Band bottom of a rectangular array of dots and antidots with plane group pg

A particle in the infinite continuum has H = −∇²/(4π²) + V. The cell is spanned by perpendicular vectors of lengths 1 and 0.8. With centres in fractional coordinates, V = −20 in discs of radius 0.13 centred at (0.2, 0.8) and (0.8, 0.3); V = 20 in discs of radius 0.06 centred at (1/2, 0) and (1/2, 1/2); and V = 0 elsewhere. Bound its least energy E₀.

Bounds are rounded outwards (lower ones down, upper ones up), and each term in a sum's upper bound is rounded up. Percentage widths come from the printed numbers.

The discs fill f = 2×π×0.13²/0.8 ≈ 0.132732 and 2×π×0.06²/0.8 ≈ 0.02827 of the cell. So ⟨V⟩ ≈ −2.0892, its variance is σ² ≈ 60.04, and −20 ≤ E₀ ≤ −2.08. Wave vectors are listed in the reciprocal basis, so exp(2πi G·r) is periodic for integers G = (h, j), and |G|² = h² + 1.5625j². The ground state is periodic, and every wave but the constant has kinetic energy t = |G|² ≥ 1. Temple's bound fails, since 1 − 20 doesn't exceed ⟨V⟩. Capping all those t at 1 lowers H to 1 + V minus the projector on the constant. So E is a lower bound if 1 + V − E is positive, with harmonic mean at least 1. At E = −19.14 that mean is 1/(0.132732/0.14 + 0.02827/40.14 + 0.838998/20.14) ≈ 1.010.

The Fourier coefficients are V(G) = Σ V f F S, where F = 2J₁(x)/x at x = 2π|G| × radius, and S is the mean of exp(−2πi G·r) over the centres. Let w sum |V(G)|² over a set of equivalent G, so that by Parseval the w total σ². Among the first shells, it vanishes for (0, 1). Off the constant, H ≥ t − 20, so by the Schur complement any E below −19 with Σ w/(t − 20 − E) ≤ ⟨V⟩ − E is a lower bound. Try E = −19.77, with F and w calculated from unrounded values:

G | count | t | x | F | S | w | w/(t − 0.23) ≤
(1, 0) | 2 | 1 | 0.82, 0.38 | 0.919, 0.982 | 0.309, −1 | 3.4285 | 4.453
(1, 1) | 4 | 2.5625 | 1.31, 0.60 | 0.801, 0.955 | 0.905 − 0.294i, 0 | 16.36 | 7.014
(2, 0) | 2 | 4 | 1.63, 0.75 | 0.702, 0.931 | −0.809, 1 | 8.265 | 2.193
(2, 1) | 4 | 5.5625 | 1.93, 0.89 | 0.603, 0.904 | 0.559 − 0.182i, 0 | 3.536 | 0.664
(0, 2) | 2 | 6.25 | 2.04, 0.94 | 0.562, 0.893 | −0.809 + 0.588i, 1 | 7.397 | 1.229
(1, 2) | 4 | 7.25 | 2.20, 1.02 | 0.506, 0.877 | −0.25 + 0.182i, −1 | 0.340 | 0.049
(3, 0) | 2 | 9 | 2.45, 1.13 | 0.415, 0.848 | −0.809, −1 | 0.340 | 0.039

The remaining 20.374, or 34% of σ², has t ≥ 10.25 and adds at most 2.034. The total, 17.675, is under ⟨V⟩ − E ≥ 17.680, so E₀ ≥ −19.77, which is worse than −19.14.

Now keep all waves below t = Λ, and write [g] for a function's matrix in them. Schur's bound subtracts ([V²] − [V]²)/(Λ − 20 − E) from [V]. Capping the kinetic energy at Λ replaces [V] by [1/(Λ + V − E)]⁻¹ − Λ + E, since a positive g is at least [1/g]⁻¹. Either way, E is a lower bound if t plus that matrix has no eigenvalue below E.

waves | Λ | Ritz (upper) | Schur | capped | width/(⟨V⟩ − E₀) | time
1 | 1 | −2.08 | −22.02 | −19.14 | 135% | 10 ms
9 | 4 | −7.67 | −22.72 | −17.25 | 76% | 31 ms
23 | 10.25 | −12.63 | −19.43 | −15.65 | 24% | 32 ms
71 | 29 | −14.66 | −15.19 | −15.01 | 2.8% | 81 ms
199 | 80.6 | −14.750 | −14.842 | −14.830 | 0.63% | 0.5 s
603 | 239 | −14.770 | −14.788 | −14.787 | 0.13% | 8.1 s

So −14.787 ≤ E₀ ≤ −14.770. The table's percentages take ⟨V⟩ − E₀ as 12.6808. From 71 waves on, the width falls about as Λ^−1.4. The Ritz state has kinetic energy 3.9, and 94% and 0.00011% of its weight in the two sets of discs, which fill 13% and 2.8%.

Second-order perturbation theory has Σw/t ≈ 3.429 + 6.384 + 2.066 + 0.636 + 1.184 + 0.047 + 0.038, plus at most 1.988. Its energy, in [−17.87, −15.87], is provably too low.

At other strengths:

V scaled by | ⟨V⟩ | capped, one wave | E₀ from 199 waves
−1 | 2.09 | −19.03 | [−6.34, −6.03]
0.25 | −0.52 | −4.16 | [−1.870, −1.860]
1 | −2.09 | −19.14 | [−14.830, −14.750]
4 | −8.36 | −79.14 | [−73.55, −73.18]